Quantum Max Cut on a bipartite graph with 7 vertices and 10 edges

On 7 qubits, hᵢⱼ = (1 − SWAPᵢⱼ)/2 projects on a singlet. Bound the top eigenvalue λ of Σ hᵢⱼ over the 10 edges 1–2, 1–4, 2–3, 2–7, 3–4, 3–6, 4–5, 4–7, 5–6, 6–7.

Bounds are rounded outwards (lower ones down, upper ones up). Percentages come from the printed bounds, and the share of λ that the cut achieves is rounded down.

Any state's score bounds λ from below. A maximum cut, {1,3,5,7} | {2,4,6}, takes every edge, and scores 10/2 as a product state. Singlets on the matching 2–7, 3–6, 4–5 leave 1/4 on the other edges, and score 3 + 7/4 = 4.75.

From above, a star of d edges has Σh ≤ (d+1)/2, so the positive parts of 2⟨h⟩ − 1 form a fractional matching. Its dual, yᵢ + yⱼ ≥ 1 with y = 1 on {2,4,6} (0 elsewhere), gives λ ≤ (10 + 3)/2 = 6.5.

Squares of Hermitian operators are nonnegative, and expand by h² = h and {hᵢⱼ, hᵢₖ} = (hᵢⱼ + hᵢₖ − hⱼₖ)/2. Images are under the 4 symmetries generated by (3 7) and (1 5)(2 6).
  (2 − (h₁₂ + h₂₃ + h₂₇))² = 4 − 2(h₁₂ + h₂₃ + h₂₇) − 0.5(h₁₃ + h₁₇ + h₃₇), weight 5, 2 images
  (5 − 2(h₁₄ + h₃₄ + h₄₅ + h₄₇))² = 25 − 10(h₁₄ + h₃₄ + h₄₅ + h₄₇) − 2(h₁₃ + h₁₅ + h₁₇ + h₃₅ + h₃₇ + h₅₇), weight 1
The weighted sum is ≥ 0, with constant 2×5×4 + 25 = 65. Dropping non-edges, each coefficient of −h should reach 10:
  1–2, 5–6: 5×2 = 10
  1–4, 4–5: 10
  2–3, 2–7, 3–6, 6–7: 5×2 = 10
  3–4, 4–7: 10
So λ ≤ 65/10 = 6.5.

Diagonalization certifies 6.41515 ≤ λ ≤ 6.41516. Measured from the lower end, the stars are 1.3% off and these squares 1.3%. At level k of a hierarchy, a semidefinite program finds the best sum of squares of degree-k polynomials in Paulis or swaps:
  Pauli level 1 (10 moments): λ ≤ 10.0001, 56% off
  swap level 1 (47 moments): λ ≤ 6.4245, 0.15% off
  Pauli level 2 (47 moments): λ ≤ 6.41574, 0.0092% off
  swap level 2 (81 moments, 0.5 s): λ ≤ 6.41516, <0.001% off

Uncertified ⟨h⟩ at swap level 1 (in brackets, the top eigenstate), for one edge of each symmetry class: 0.69 (0.70) on 1–2, 0.62 (0.63) on 1–4, 0.64 (0.64) on 2–3, 0.62 (0.61) on 3–4.

Total spin 7/2 scores 0. For each lower total spin S, the top eigenvalue, and its bound from swap level 1 with ⟨hS²⟩ = S(S+1)⟨h⟩ imposed:
  S = 5/2, irrep [6,1], dimension 7 − 1 = 6: x/2 ≈ 3.057, where x³ − 12x² + 44x − 49 = 0; bound 3.058
  S = 3/2, irrep [5,2], dimension 21 − 7 = 14: 5.158; bound 5.183
  S = 1/2, irrep [4,3], dimension 35 − 21 = 14: 6.415; bound 6.424
Only S = 1/2 has a bound reaching λ.

By the printed squares alone, the cut achieves 5/6.5 ≥ 76.9% of λ.